The 5fσ level of SiF²²⁺ at R = 0.8 bohr

An electron in ℝ³ has H = −½Δ − 14/r_A − 9/r_B in atomic units, with A and B fixed 0.8 apart. In ξ = (r_A+r_B)/0.8 and η = (r_B−r_A)/0.8, 5fσ has axial angular momentum m = 0, one node in ξ and 3 nodes in η. We enclose the 5fσ eigenvalue E.

Bounds are rounded outwards (lower ones down, upper ones up). Gaps and percentages come from the printed numbers, unless stated otherwise.

At R = 0 the level is the 5f state of charge 23, at −529/50. 2sσ, 3pσ, 4dσ and 5fσ never cross, so at large R they end at −49/2 (n = 2 on A), −98/9 (n = 3 on A), −81/8 (n = 2 on B) and −49/8 (n = 4 on A), 5fσ with parabolic numbers n₁ = 1, n₂ = 2.

With E = −(25/8)p², 2r_Ar_B(H−E) splits into
X = −∂(ξ²−1)∂ + p²(ξ²−1) − 18.4ξ on ξ > 1 and Y = −∂(1−η²)∂ + p²(1−η²) − 4η on |η| < 1.
Let α be X's second eigenvalue, and β Y's fourth. Both grow with p, and they cancel at the p of 5fσ. So any p and λ with α ≥ λ ≥ −β prove E ≥ −(25/8)p², and the reverse inequalities prove the reverse.

For a lower bound take p = 2.08 and λ = −14.3, and put ν = 18.4/2p = 115/26 and x = 4.16(ξ−1). Expand in Laguerre functions, f = e^(−x/2) Σ cₖLₖ(x). X is the diagonal 8.32(k+1/2) − ν(ν−1) − 18.4, plus D†D with D = x d/dx + x/2 − 89/26. D†D is a sum of squares that link neighbouring k. Dropping the squares that reach k ≥ 4 can only lower X + 14.3. It leaves a diagonal tail ≥ 18.1 and this form, exact in the proof and rounded here:
−15.08c₀² − 6.761c₁² + 1.559c₂² + 9.879c₃² + (3.423c₀ + c₁)² + (2.423c₁ + 2c₂)² + (1.423c₂ + 3c₃)².
Gaussian elimination, here and below on the exact form, gives the pivots −3.36 (c₀), 3.59 (c₁), 1.05 (c₂), 1.55 (c₃). Each negative one counts an eigenvalue under λ, and with one negative pivot, α ≥ −14.3.

On series Σ (2l+1)uₗPₗ(η) of Legendre polynomials, Y − 14.3 has the form Σ [(2l+1)(l²+l−18.3)uₗ² + 4(l+1)(uₗ−uₗ₊₁)² + 4.3264(l+1)(l+2)(uₗ−uₗ₊₂)²/(2l+3)]. Dropping the squares that reach l ≥ 7 leaves a tail ≥ 37.7 and this symmetric 7×7 band matrix:
l | diagonal | to l+1 | to l+2 | pivot
0 | −11.42 | −4 | −2.884 | −11.4
1 | −31.71 | −8 | −5.192 | −30.3
2 | −31.20 | −12 | −7.417 | −28.9
3 | −1.294 | −16 | −9.614 | 3.64
4 | 70.52 | −20 | −11.80 | 24.4
5 | 182.3 | −24 | – | 33.1
6 | 343.9 | – | – | 261
With 3 negative pivots, β ≥ 14.3 and E ≥ −(25/8)(2.08)² ≥ −13.52.

For an upper bound keep every square, but set the coefficients with k ≥ 4 or l ≥ 7 to zero, which can only raise α and β. At p = 2.07, λ = −14.35 and ν = 40/9, X + 14.35 gives
−15.22c₀² − 6.939c₁² + 1.341c₂² + 9.621c₃² + (3.444c₀ + c₁)² + (2.444c₁ + 2c₂)² + (1.444c₂ + 3c₃)² + (0.4444c₃)²,
with pivots −3.35 (c₀), 3.57 (c₁), 0.739 (c₂), −6.58 (c₃), so α < −14.35. Y − 14.35 gives Σ [(2l+1)(l²+l−18.35)uₗ² + 4(l+1)(uₗ−uₗ₊₁)² + 4.2849(l+1)(l+2)(uₗ−uₗ₊₂)²/(2l+3)]:
l | diagonal | to l+1 | to l+2 | pivot
0 | −11.49 | −4 | −2.857 | −11.5
1 | −31.91 | −8 | −5.142 | −30.5
2 | −31.55 | −12 | −7.346 | −29.2
3 | −1.786 | −16 | −9.522 | 3.09
4 | 69.88 | −20 | −11.69 | 14.6
5 | 195.5 | −24 | – | −89.4
6 | 387.1 | – | – | 437
With 4 negative pivots, β < 14.35 and E < −13.39.

Keeping N Laguerre and L Legendre terms, and tuning p, gives these bounds on E. The spreads are the distances between the two bounds on α, and on β, at the true p.
N | L | α spread | β spread | lower | upper | gap/(−E) | time
0 | 0 | – | – | −26.2 | none | – | 5 ms
3 | 5 | 0.4 | 1 | −14.8 | −13.1 | 13% | 7 ms
4 | 7 | 0.002 | 0.01 | −13.485 | −13.474 | 0.082% | 7 ms
5 | 9 | 9×10⁻⁶ | 9×10⁻⁶ | −13.475499 | −13.475481 | 0.00013% | 8 ms
6 | 11 | 2×10⁻⁷ | 3×10⁻⁹ | −13.47548583 | −13.47548565 | 1.3×10⁻⁶% | 7 ms
The first row, with no squares, solves 6p + 9.2/p − 84.64/p² = 10.4. With long cuts but one whole group of squares omitted, the bound is −17.9 without D†D (33% too low), −17.6 without 4(1−η) (31% too low) and −15.9 without p²(1−η²) (18% too low).

Uncertified, the eigenfunctions of X and Y for 5fσ have ⟨ξ⟩ = 1.795, ⟨ξ²⟩ = 3.980, ⟨η⟩ = −0.077 and ⟨η²⟩ = 0.486. So ⟨1/r_A⟩ = (5/2)(1.795 − 0.077)/(3.980 − 0.486) = 1.23, ⟨1/r_B⟩ = (5/2)(1.795 + 0.077)/(3.980 − 0.486) = 1.34. Their unrounded values give ⟨−½Δ⟩ = 15.8 and, by the virial theorem, dE/dR = −2.9.

Stretching SiF²²⁺ in 5fσ, cuts that reach a gap of 0.01% before rounding give:
R | p | N | L | E
0.4 | 0.95 | 5 | 7 | [−11.271, −11.270]
0.8 | 2.1 | 5 | 8 | [−13.476, −13.475]
1.2 | 3.1 | 4 | 9 | [−13.619, −13.617]
2 | 4.9 | 4 | 10 | [−11.776, −11.774]
3 | 6.6 | 4 | 12 | [−9.6454, −9.6444]
6 | 12 | 4 | 17 | [−7.7225, −7.7221]
At R = 1.2 the level is below both its limits, so neither −529/50 nor −49/8 bounds it from below.